Boundary terms in a cluster bound for the ionic t–V model on a chain with triangles, four-rings, pentagons and four sites per cell at n = 1/2

Spinless fermions move on an infinite one-dimensional lattice with sites A, B, C and D in each cell. Each cell's bonds, with the far end's cell offset in brackets, are of five types:
  α: A–B, C–D
  β: A–D, B–C
  γ: B–D
  δ: A–C(1)
  ζ: B–A(1), C–D(1)
Each site has four bonds.

  H = Σ_bonds [−t T_ij + V q_i q_j] + Σ_sites ε q_i,

with T_ij = c†_i c_j + h.c. and q_i = n_i − ½. Here t = 1 and V = 1; ε = −0.25 on A and C; ε = 0.25 on B and D. There are n = 1/2 fermions per site, or 2 per cell, and e is the ground-state energy per site.

Take the cluster A0 B0 C0 D0 A1 B1 C1 D1 D2, with sites numbered 1 to 9 in that order. Sites are named by position, so B1 is site B of cell 1. Which equalities between the means of equivalent operators raise its lower bound on e most, once the weights of H's own terms are optimized?

Bounds are rounded outwards (lower ones down, upper ones up). Gaps and percentages come from the printed numbers.

Averaging a ground state over the lattice's symmetries keeps its energy and gives equivalent terms equal means. The equivalent sites are A ~ C and B ~ D. So if a cluster operator h has the same total coefficient, for each type of term, as one cell of H − μ Σ q_i, then 4e = ⟨h⟩, which is at least the lowest level λ of h over all sectors of particle number. Each bound has its own best μ, and a cluster's means refer to a mixture of the lowest states of h with the right density. The cluster has the bonds α 12 34 56 78, β 14 23 58 67, γ 24 68, δ 17, ζ 25 38 79. Equal weights give
  h = −0.5(T_12 + T_14 + T_23 + T_24 + T_34 + T_56 + T_58 + T_67 + T_68 + T_78) − T_17 − (2/3)(T_25 + T_38 + T_79) + 0.5(q_1 q_2 + q_1 q_4 + q_2 q_3 + q_2 q_4 + q_3 q_4 + q_5 q_6 + q_5 q_8 + q_6 q_7 + q_6 q_8 + q_7 q_8) + q_1 q_7 + (2/3)(q_2 q_5 + q_3 q_8 + q_7 q_9) − 0.125(q_1 + q_3 + q_5 + q_7) + 0.1(q_2 + q_4 + q_6 + q_8 + q_9) − μ[0.5(q_1 + q_3 + q_5 + q_7) + 0.4(q_2 + q_4 + q_6 + q_8 + q_9)],
and e ≥ −1.1520 at μ ≈ 0.36. The largest sector has 126 states. Some of the means that should agree are (uncertified)
  q_1 0.054, q_3 0.194, q_5 0.178, q_7 0.055;
  q_2 −0.087, q_4 −0.177, q_6 −0.164, q_8 −0.085, q_9 −0.089;
  T_12 0.378, T_34 0.500, T_56 0.530, T_78 0.289;
  q_1 q_2 −0.048, q_3 q_4 −0.107, q_5 q_6 −0.109, q_7 q_8 −0.032;
  T_14 0.464, T_23 0.152, T_58 0.181, T_67 0.348;
  q_1 q_4 −0.075, q_2 q_3 −0.030, q_5 q_8 −0.030, q_6 q_7 −0.051;
  T_25 0.641, T_38 0.670, T_79 0.523;
  q_2 q_5 −0.131, q_3 q_8 −0.140, q_7 q_9 −0.097.
The optimized weights, at μ = 0.33, round to
  h = −0.42 T_12 − 0.04 T_34 − 0.31 T_56 − 1.23 T_78 − 0.14 T_14 − 0.47 T_23 − 0.72 T_58 − 0.67 T_67 − 0.33 T_24 − 0.67 T_68 − T_17 − 0.58 T_25 − 0.6 T_38 − 0.82 T_79 + 0.65 q_1 q_2 + 0.13 q_3 q_4 + 0.2 q_5 q_6 + 1.02 q_7 q_8 + 0.35 q_1 q_4 + 0.37 q_2 q_3 + 0.44 q_5 q_8 + 0.84 q_6 q_7 + 0.43 q_2 q_4 + 0.57 q_6 q_8 + q_1 q_7 + 0.54 q_2 q_5 + 0.71 q_3 q_8 + 0.75 q_7 q_9 − 0.34 q_1 + 0.29 q_3 − 0.1 q_5 − 1.01 q_7 + 0.21 q_2 − 0.16 q_4 − 0.22 q_6 + 0.09 q_8 − 0.08 q_9.
With 0, 1, 2, … fermions the lowest levels are about 2.66, −1.59, −3.19, −4.24, −4.327, −4.326, −4.309, −3.46, −1.58, 1.34. The proved minimum gives e ≥ −4.3268/4 = −1.0817. A separate certificate, not shown, has less rounded coefficients, and its own minimum over all particle numbers gives −1.0804.

Upper bounds come from trial states. Uncorrelated sites, filled at random so as to minimize just the on-site terms, have energy −0.375. A Hartree–Fock state with about equal densities on equivalent sites gives e ≤ −1.0054. Matrix-product states of bond dimension 16, 40 and 100 give e ≤ −1.0135, −1.0145 and −1.0146. A gap is the distance from a lower bound to −1.0146, relative to the energy −0.375 + 1.0146 = 0.6396 gained over the uncorrelated sites.

If operators F and G are equivalent in the lattice, a multiple of F − G may be added to h, and the best one forces ⟨F⟩ = ⟨G⟩. For the five types of operator whose means disagree most, among simple ones on up to three orbitals, imposing just the most violated relation gives
  T_89 − T_26, with mean 0.285: e ≥ −1.0679;
  T_28 − T_69, with mean 0.265: e ≥ −1.0721;
  T_57 − T_13, with mean 0.227: e ≥ −1.0718;
  T_27 − T_59, with mean 0.217: e ≥ −1.0762;
  T_45 − T_36, with mean 0.105: e ≥ −1.0781.
Each step below makes such trials and keeps the best, reoptimizing all coefficients. An arrow is a translation, and ~ another symmetry.
step | F | G | their sites | ⟨F⟩, ⟨G⟩ before | both after | lower bound | its rise as a share of the starting gap
1 | T_89 | T_26 | D1 D2 ~ B0 B1 | 0.098, −0.187 | −0.063 | −1.0679 | 19%
2 | T_47 | T_16 | D0 C1 ~ A0 B1 | −0.103, −0.234 | −0.120 | −1.0657 | 3.3%
3 | T_28 | T_69 | B0 D1 → B1 D2 | 0.027, −0.211 | −0.049 | −1.0594 | 10%
4 | q_1 T_57 | q_7 T_13 | A0 A1 C1 ~ C1 A0 C0 | −0.003, −0.040 | −0.028 | −1.0584 | 1.5%
5 | T_27 | T_59 | B0 C1 ~ A1 D2 | −0.131, −0.255 | −0.150 | −1.0575 | 1.4%
6 | T_59 | T_18 | A1 D2 → A0 D1 | −0.150, −0.191 | −0.166 | −1.0569 | 0.9%
7 | T_37 | T_15 | C0 C1 ~ A0 A1 | −0.005, −0.052 | −0.012 | −1.0566 | 0.5%
8 | q_5 T_14 | q_3 T_67 | A1 A0 D0 ~ C0 B1 C1 | 0.084, 0.035 | 0.040 | −1.0562 | 0.6%
9 | T_26 | T_48 | B0 B1 ~ D0 D1 | −0.091, −0.123 | −0.107 | −1.0559 | 0.5%
10 | T_57 | T_13 | A1 C1 → A0 C0 | −0.186, −0.208 | −0.189 | −1.0558 | 0.2%
11 | q_3 T_47 | q_5 T_16 | C0 D0 C1 ~ A1 A0 B1 | −0.011, −0.037 | −0.014 | −1.0556 | 0.3%
12 | q_3 T_28 | q_7 T_69 | C0 B0 D1 → C1 B1 D2 | −0.061, −0.077 | −0.070 | −1.0552 | 0.6%
13 | q_6 T_89 | q_2 T_48 | B1 D1 D2 → B0 D0 D1 | 0.051, 0.032 | 0.037 | −1.0549 | 0.5%
14 | q_8 T_79 | q_4 T_38 | D1 C1 D2 → D0 C0 D1 | −0.022, −0.036 | −0.025 | −1.0548 | 0.2%
15 | q_9 T_67 | q_8 T_23 | D2 B1 C1 → D1 B0 C0 | 0.005, −0.013 | −0.009 | −1.0546 | 0.3%

Optimizing the weights of H's terms imposes 25 relations and gives −1.0804. Whole families add to that:
family | more relations | lower bound | share of that gap closed
+ T_ij | 9 | −1.0562 | 37%
+ q_k q_i q_j | 38 | −1.0717 | 13%
+ q_i q_j | 9 | −1.0760 | 6.7%
+ the families on up to two orbitals together | 18 | −1.0557 | 38%
The single families' largest mismatches at the optimized weights are T_89 0.098 against T_26 −0.187; q_7 q_8 q_9 0.024 against q_2 q_5 q_6 0.006; q_5 q_7 0.015 against q_1 q_3 −0.022.

Result: −1.0546 ≤ e ≤ −1.0146, a gap of 6.3%. The lower bound comes from step 15, by a separate certificate that is not shown. The best mean-field energy found, −1.0054, is too high by 0.0092 to 0.0492.